Boundary terms in a cluster bound for the spinless t–V model on the body-centred cubic lattice at n = 1/3

Spinless fermions move on an infinite three-dimensional lattice. The bond vectors, in the lattice basis, are (1,0,0), (0,1,0), (0,0,1), (1,1,1). Each site has eight bonds.

  H = Σ_bonds [−t T_ij + V n_i n_j],

with T_ij = c†_i c_j + h.c. and n_i = c†_i c_i. Here t = 1 and V = 3. There are n = 1/3 fermions per site, and e is the ground-state energy per site.

Take the cluster 000 001 002 011 012 101 102 111 112, with sites numbered 1 to 9 in that order. Sites are named by position, so 100 is the site at (1,0,0). Which equalities between the means of equivalent operators raise its lower bound on e most, starting from equal weights?

Bounds are rounded outwards (lower ones down, upper ones up). Gaps and percentages come from the printed numbers.

Averaging a ground state over the lattice's symmetries keeps its energy and gives equivalent terms equal means. So if a cluster operator h has the same total coefficient, for each type of term, as one cell of H − μ Σ n_i, then e − (1/3)μ = ⟨h⟩, which is at least the lowest level λ of h over all sectors of particle number. Each bound has its own best μ, and a cluster's means refer to a mixture of the lowest states of h with the right density. The cluster has the bonds 12 18 23 24 26 29 35 37 45 48 59 67 68 79 89. Equal weights give
  h = −(4/15)(T_12 + T_18 + T_23 + T_24 + T_26 + T_29 + T_35 + T_37 + T_45 + T_48 + T_59 + T_67 + T_68 + T_79 + T_89) + 0.8(n_1 n_2 + n_1 n_8 + n_2 n_3 + n_2 n_4 + n_2 n_6 + n_2 n_9 + n_3 n_5 + n_3 n_7 + n_4 n_5 + n_4 n_8 + n_5 n_9 + n_6 n_7 + n_6 n_8 + n_7 n_9 + n_8 n_9) − μ[(1/9)(n_1 + n_2 + n_3 + n_4 + n_5 + n_6 + n_7 + n_8 + n_9)],
and e ≥ −1.0885 at μ ≈ 1.11. The largest sector has 126 states. Some of the means that should agree are (uncertified)
  T_12 0.441, T_18 0.633, T_23 0.092, T_24 0.196, T_29 0.153, T_35 0.378, T_45 0.736, T_48 0.172, T_59 0.299, T_89 0.112;
  n_1 n_2 0.026, n_1 n_8 0.010, n_2 n_3 0.010, n_2 n_4 0.020, n_2 n_9 0.004, n_3 n_5 0.027, n_4 n_5 0.020, n_4 n_8 0.033, n_5 n_9 0.023, n_8 n_9 0.009;
  n_1 0.653, n_2 0.136, n_3 0.148, n_4 0.320, n_5 0.564, n_8 0.188, n_9 0.107.

Upper bounds come from trial states. Uncorrelated sites, filled at random, have energy 4/3. A Hartree–Fock state in a doubled cell (densities that differ by up to 0.59 on equivalent sites) gives e ≤ −0.2785. Separate rods holding 2/3 of the bonds, in matrix-product states of bond dimension 50, give e ≤ 0.2993. A gap is the distance from a lower bound to −0.2785, relative to the energy 4/3 + 0.2785 ≈ 1.6118 gained over the uncorrelated sites.

If operators F and G are equivalent in the lattice, a multiple of F − G may be added to h, and the best one forces ⟨F⟩ = ⟨G⟩. Below, operators are averaged over the permutations generated by (4 6)(5 7). For the five types of operator whose means disagree most, among simple ones on up to three orbitals, imposing just the most violated relation gives
  T_45 − T_23, with mean 0.644: e ≥ −0.9591;
  n_1 − n_9, with mean 0.546: e ≥ −0.9751;
  n_1 T_45 − n_3 T_89, with mean 0.506: e ≥ −0.9984;
  n_5 T_67 − n_3 T_48, with mean 0.396: e ≥ −0.9888;
  T_34 − T_46, with mean 0.379: e ≥ −1.0326.
Each step below makes such trials and keeps the best, reoptimizing all coefficients. An arrow is a translation, and ~ another symmetry.
step | F | G | their sites | ⟨F⟩, ⟨G⟩ before | both after | lower bound | its rise as a share of the starting gap
1 | T_45 | T_23 | 011 012 → 001 002 | 0.736, 0.092 | 0.347 | −0.9591 | 16%
2 | T_18 | T_89 | 000 111 ~ 111 112 | 0.611, 0.140 | 0.319 | −0.9219 | 4.6%
3 | T_35 | T_24 | 002 012 → 001 011 | 0.401, 0.174 | 0.240 | −0.8960 | 3.2%
4 | T_45 | T_29 | 011 012 ~ 001 112 | 0.385, 0.169 | 0.285 | −0.8757 | 2.5%
5 | n_1 n_4 | n_2 n_8 | 000 011 ~ 001 111 | 0.258, 0.054 | 0.158 | −0.8662 | 1.2%
6 | n_5 | n_9 | 012 → 112 | 0.470, 0.232 | 0.346 | −0.8519 | 1.8%
7 | n_2 T_57 | n_1 T_46 | 001 012 102 → 000 011 101 | 0.054, −0.080 | −0.007 | −0.8472 | 0.6%
8 | n_5 n_7 | n_5 n_8 | 012 102 ~ 012 111 | 0.229, 0.132 | 0.154 | −0.8412 | 0.7%
9 | n_8 T_23 | n_5 T_26 | 111 001 002 ~ 012 001 101 | 0.169, 0.116 | 0.132 | −0.8393 | 0.2%
10 | T_14 | T_25 | 000 011 → 001 012 | 0.221, 0.130 | 0.174 | −0.8365 | 0.3%
11 | n_3 n_9 | n_2 n_5 | 002 112 ~ 001 012 | 0.210, 0.139 | 0.166 | −0.8326 | 0.5%
12 | n_8 T_29 | n_4 T_18 | 111 001 112 ~ 011 000 111 | 0.081, 0.039 | 0.062 | −0.8305 | 0.3%

At step 4 the largest mismatch, 0.239 between n_1 and n_2, would have gained 0.0094, against 0.0203 for the one kept. Steps 5, 7, 8, 9, 10, 11 and 12 bring in operators that h did not contain. Rounded to three decimals, the final certificate, at μ = 2.054, adds to h
  0.074(T_45 − T_23) + 0.128(T_18 − T_89) + 0.226(T_35 − T_24) + 0.124(T_45 − T_29) + 0.159(n_1 n_4 − n_2 n_8) + 0.19(n_5 − n_9) + 0.05(n_2 T_57 − n_1 T_46) + 0.073(n_5 n_7 − n_5 n_8) + 0.118(n_8 T_23 − n_5 T_26) + 0.077(T_14 − T_25) + 0.1(n_3 n_9 − n_2 n_5) + 0.089(n_8 T_29 − n_4 T_18).
With 0, 1, 2, … fermions the lowest levels are about 0.00, −1.30, −1.515, −1.515, −1.515, −1.515, 0.63, 2.97, 5.97, 9.95. The proved minimum gives e ≥ −1.5153 + 2.054 × 1/3 ≥ −0.8307. A separate certificate, not shown, has less rounded coefficients, and its own minimum over all particle numbers gives −0.8305.

Optimizing the weights of H's terms imposes 24 relations and gives −0.8322. Whole families add to that:
family | more relations | lower bound | share of that gap closed
+ n_k n_i n_j | 41 | −0.8083 | 4.3%
+ T_ij | 10 | −0.8226 | 1.7%
+ n_i n_j | 10 | −0.8231 | 1.6%
+ the families on up to two orbitals together | 20 | −0.8085 | 4.3%
The single families' largest mismatches at the optimized weights are n_4 n_6 n_9 0.146 against n_2 n_5 n_8 0.071; T_57 0.071 against T_58 −0.032; n_5 n_7 0.207 against n_5 n_8 0.128.

The gap 0.5300 of the bound −0.8085 splits among the terms of H by the difference of their uncertified means:
term | coefficient per site | mean in the bound | in the best trial state | part of the gap
T_ij | −4 | 0.2692 | 0.1286 | 0.562
n_i n_j | 12 | 0.0224 | 0.0197 | −0.032

Result: −0.8083 ≤ e ≤ −0.2785, a gap of 33%. The lower bound comes from adding the family n_k n_i n_j, by a separate certificate that is not shown.